Four-photon Rabi model with a Kerr term: can a converged truncation be trusted?

A doublet (σz = ±1, σ₊ = σ₋† = |↑⟩⟨↓|) couples to an untruncated oscillator a. In units of a's quantum,
H = a†a + σz + 0.0075a†²a² + 0.005(a⁴ + a†⁴)(σ₊ + σ₋).
Among the states that H connects to |2,↓⟩ (two quanta), the lowest level seems to settle when a few are kept. Is that plateau the sector's ground energy?

Bounds are rounded outwards (lower ones down, upper ones up).

a⁴σ₊ annihilates |2,↓⟩, and a†⁴σ₊ and a†⁴σ₋ alternately generate |2,↓⟩, |6,↑⟩, |10,↓⟩, |14,↑⟩, |18,↓⟩, …. In this chain d(n) = ⟨n|H|n⟩ and β(n) = ⟨n−1|H|n⟩², counting sites from 0.
|8j+2,↓⟩: d(2j) = (8j+2) − 1 + 0.0075(8j+2)(8j+1) = 0.48j² + 8.18j + 1.015, β(2j) = 0.000025(8j+2)(8j+1)(8j)(8j−1).
|8j+6,↑⟩: d(2j+1) = (8j+6) + 1 + 0.0075(8j+6)(8j+5) = 0.48j² + 8.66j + 7.225, β(2j+1) = 0.000025(8j+6)(8j+5)(8j+4)(8j+3).
Thus d = 1.015, 7.225, 9.675, 16.365, 19.295, 26.465, 29.875, 37.525, … and β = 0, 0.009, 0.126, 0.6006, 1.836, 4.389, 8.97, 16.443, ….

Cut after sites 1, 2, 3, 4, 6 and 8, the chain gives the upper bounds 1.01355107, 1.01354767, 1.01354765, 1.01354765, 1.01354765 and 1.01354765.

Further along, a flat wave of alternating sign has about this energy:
n | (d(n) + d(n+1))/2 | β(n+1) | β(n+2) | mean d minus both √β
2 | 13.02 | 0.6006 | 1.836 | 10.9
4 | 22.88 | 4.389 | 8.97 | 17.8
10 | 58.22 | 97.911 | 138.18 | 36.6
20 | 136.32 | 1274.133 | 1533.114 | 61.5
40 | 364.52 | 18304.737 | 20151.222 | 87.3
100 | 1625.12 | 669279.429 | 696148.266 | −27.3
200 | 5646.12 | 10472310.849 | 10682144.406 | −858
400 | 20888.12 | 165690829.689 | 167349280.686 | −4920
1000 | 124214.12 | 6428847634.209 | 6454572641.526 | −36306

Far out, d grows as 0.48j² and √β as 0.32j². Put the amplitudes 1, −1, … on the 6 sites from n = 2j, which have five links between them. The energy is (Σd − 2Σ√β)/6:
j | Σd | Σ√β ≥ | energy ≤
20 | 2357.64 | 744.67 | 144.8
100 | 34508.04 | 16504.67 | 249.8
200 | 126536.04 | 65004.67 | −578.8
400 | 483392.04 | 258004.67 | −5436.2
2000 | 11632640.04 | 6410004.67 | −197894.8
Its leading term is (0.48 − 10·0.32/6)j² ≈ −0.0533j², which tends to −∞. So H has no lower bound in this sector, and 1.01354765 is not a ground-state energy.

Longer cuts give 1.01354765 after site 90, −213.64 after site 150 and −2126 after site 300.